Electron capture from hydrogen (n = 4) into N⁶⁺ (n = 19)

An electron in ℝ³ has H = −½Δ − 7/r_A − 1/r_B in atomic units, with A and B fixed R apart. In ξ = (r_A+r_B)/R and η = (r_B−r_A)/R, the level 20wσ of NH⁷⁺ has axial angular momentum m = 0, 2 nodes in ξ and 17 nodes in η, and 21xσ has one more in η (the names are those of the united atom). How close do their energies E come for 120 ≤ R ≤ 170?

Bounds are rounded outwards (lower ones down, upper ones up). Percentages and the tables' bounds on the gap come from the printed numbers.

A's n = 19 parabolic state with n₁ = 2, n₂ = 16 has E ≈ −0.06787 − 1/R − 57/R² − 3006/R³, and B's n = 4 state with n₂ = 1 has E ≈ −1/32 − 7/R + 42/R² + 504/R³. To order 1/R these uncertified curves meet at 6/(423/11552) = 164, and with all their terms at 140. Their combinations have 16 + 1 = 17 or 18 nodes in η.

With E = −2p²/R², 2r_Ar_B(H−E) is the sum of X = −∂(ξ²−1)∂ + p²(ξ²−1) − 8Rξ on ξ > 1 and Y = −∂(1−η²)∂ + p²(1−η²) − 6Rη on |η| < 1. Both levels use X's third eigenvalue α, with Y's 18th or 19th β. Those never coincide, so 20wσ and 21xσ can't cross. As α + β grows with p and vanishes at a level, the level is above a trial energy exactly when α + β > 0 there. On Laguerre and Legendre series, X and Y are diagonal plus a sum of squares. Dropping the squares beyond a cut gives exact floors under α and β, and zeroing the coefficients beyond it gives ceilings.
At R = 138.4 and p = 27.68, 20wσ has α ≤ −932.22 and β ≤ 932.11, so α + β ≤ −0.11, and 21xσ has α ≥ −932.23 and β ≥ 932.43, so α + β ≥ 0.2. In Y, 766.2(1−η²) − 830.4η crests at η = −0.54 with the value 991.2, 59.1 above 20wσ's β ≈ 932.1, so the electron has to tunnel from B to A.

At 138.4, cuts at N Laguerre and L Legendre terms give:
N | L | 20wσ | 21xσ | apart by at least | time
5 | 38 | [−0.106, −0.079] | [−0.101, −0.076] | overlap | 30 ms
6 | 41 | [−0.0881, −0.0799] | [−0.0812, −0.0788] | overlap | 30 ms
6 | 45 | [−0.08054, −0.07998] | [−0.08045, −0.07991] | overlap | 30 ms
7 | 49 | [−0.080029, −0.080017] | [−0.079979, −0.079967] | 0.000038 | 30 ms
8 | 49 | [−0.0800198, −0.0800183] | [−0.0799697, −0.0799683] | 0.0000486 | 30 ms
10 | 53 | [−0.0800187, −0.0800186] | [−0.0799687, −0.0799686] | 0.0000499 | 40 ms

From 120 to 170 the two trade places. The last column has each one's probability (uncertified) of being on B's side of the crest in Y's potential.
R | 20wσ | 21xσ | gap ≤ | on B
120 | [−0.0874, −0.0873] | [−0.0839, −0.0838] | 0.0036 | 0.98, 0.07
138 | [−0.080139, −0.080138] | [−0.080049, −0.080048] | 9.1×10⁻⁵ | 0.90, 0.10
138.2 | [−0.080075, −0.080074] | [−0.080013, −0.080012] | 6.3×10⁻⁵ | 0.77, 0.23
138.4 | [−0.08001863, −0.08001862] | [−0.07996866, −0.07996865] | 5.00×10⁻⁵ | 0.45, 0.55
138.5 | [−0.079997, −0.079996] | [−0.079942, −0.079941] | 5.6×10⁻⁵ | 0.28, 0.72
139 | [−0.07991, −0.07990] | [−0.07979, −0.07978] | 0.00013 | 0.03, 0.97
170 | [−0.0767, −0.0766] | [−0.0712, −0.0711] | 0.0056 | <0.01, >0.99

A table says nothing between its rows, but the product RE falls as R grows, by the virial theorem. So on a stretch [x, y] the gap is at least (y × 21xσ's floor at y − x × 20wσ's ceiling at x)/y. For instance,
on [159, 170], (159×0.0775 − 170×0.0712)/170 ≥ 0.00128;
on [151.5, 159], (151.5×0.0783 − 159×0.0739)/159 ≥ 0.000706;
on [146.8, 151.5], (146.8×0.0788 − 151.5×0.0759)/151.5 ≥ 0.000455;
on [138.446, 138.498], (138.446×0.080007 − 138.498×0.079943)/138.498 ≥ 3.39×10⁻⁵;
on [138.398, 138.446], (138.398×0.080019 − 138.446×0.079957)/138.446 ≥ 3.42×10⁻⁵;
on [138.351, 138.398], (138.351×0.080031 − 138.398×0.07997)/138.398 ≥ 3.38×10⁻⁵;
on [126.6, 131.1], (126.6×0.0844 − 131.1×0.0813)/131.1 ≥ 0.000202;
on [120, 126.6], (120×0.0873 − 126.6×0.0822)/126.6 ≥ 0.000548.
30 stretches prove a gap of at least 3.00×10⁻⁵, 48 stretches (2.2 s) prove 4.50×10⁻⁵, and 89 stretches (3.8 s) prove 4.90×10⁻⁵. So the least gap is in [4.90×10⁻⁵, 5.00×10⁻⁵], which fixes it to 2.0%; its top end is 0.16% of hydrogen's n = 4 binding energy.

The slopes of the two series differ by 6/R² − 198/R³ − 10530/R⁴ = 0.000211 at R = 138. With that, Landau–Zener theory (no bound) gives even odds of capture in one passage at the radial speed π(5.00×10⁻⁵)²/(2 ln 2 × 0.000211) = 2.7×10⁻⁵.